A Delsarte–Yudin test of the axes through an extended cyclic code of length 9 and dimension 3 over GF(3) as a ground state of 1/r³ on ℝP¹⁷

N = 27 undirected axes in ℝ¹⁸ act as classical particles. Two at an angle θ have the distance r = sin θ. The energy E sums 1/r³ over all 351 pairs, and E₀ is its minimum. The candidate is the axes through the sequences of length 8 over GF(3) that obey the linear recurrence with characteristic polynomial z³ + z² + 1, each followed by its sum, with each symbol replaced by a vertex of an equilateral triangle centred at 0 and the whole vector normalized.

Bounds are rounded outwards (lower ones down, upper ones up). Unlike other decimals, differences from a bound (also as percentages) use its printed value.

Words that differ in w places have the inner product 1 − (1/6)w. The code is linear, and listing it gives each word's partners as 24 at w = 6, 2 at w = 9. For axes these inner products are squared.

With t = cos²θ, a pair has f(t) = 1/(1 − t)^(3/2). The zonal polynomials of ℝP¹⁷ are P₁ = (18t − 1)/17, P₂ = (440t² − 120t + 3)/323, P₃ = (4576t³ − 2640t² + 330t − 5)/2261, … Decimals are calculated from unrounded values, and then rounded.
t | partners n | f | P₁ | P₂ | P₃
0 | 24 | 1 | −1/17 | 3/323 | −5/2261
1/4 | 2 | 1.5396 | 7/34 | 1/646 | −16/2261
So E/N = ½ Σ n f = 13.5396. The candidate's structure factors S_k = 1 + Σ n P_k are S₁ = 0, S₂ = 396/323, S₃ = 111/119, so it's a 1-design. Any configuration's S_k are sums of squares, and for h = Σ c_k P_k,
2E/N = 27c₀ − h(1) + Σ n (f − h) + Σ_(k≥1) c_k S_k.
A bound needs h ≤ f and c₁, c₂, … ≥ 0.

Interpolating f at its own 0, 1/4, 1/4 gives Newton coefficients 1, 2.1584, 3.68319, and h = 1.09945 + 2.11755 P₁ + 2.7038 P₂. It proves E₀/N ≥ 11.882, and misses the candidate by (c₂S₂)/2 ≈ 1.66.

With S₁ = 0 the 26 partners have the mean t = 1/52, so Jensen's inequality suggests a tangent there. At t = 1/52, f = 1.02956 and f′ = 1.57461, so the tangent is h = 1.08675 + 1.48714 P₁. The slack f − h = (t − 1/52)² f⁽²⁾(ξ)/2 is nonnegative, like every derivative of f. Hence E₀/N ≥ (27c₀ − h(1))/2 ≈ (27 × 1.08675 − 2.57389)/2, and
13.384 ≤ E₀/N ≤ 13.540.

These bounds differ by 0.156, which is 19% of the 0.831 saved over random positions. Of the slack, 5.6% comes from t = 0 and 94.4% from t = 1/4. The candidate is not a ground state: numerical descent reaches a verified E/N ≤ 13.386, which is below the candidate's E/N by 0.154, or 99% of the gap. So 13.384 ≤ E₀/N ≤ 13.386.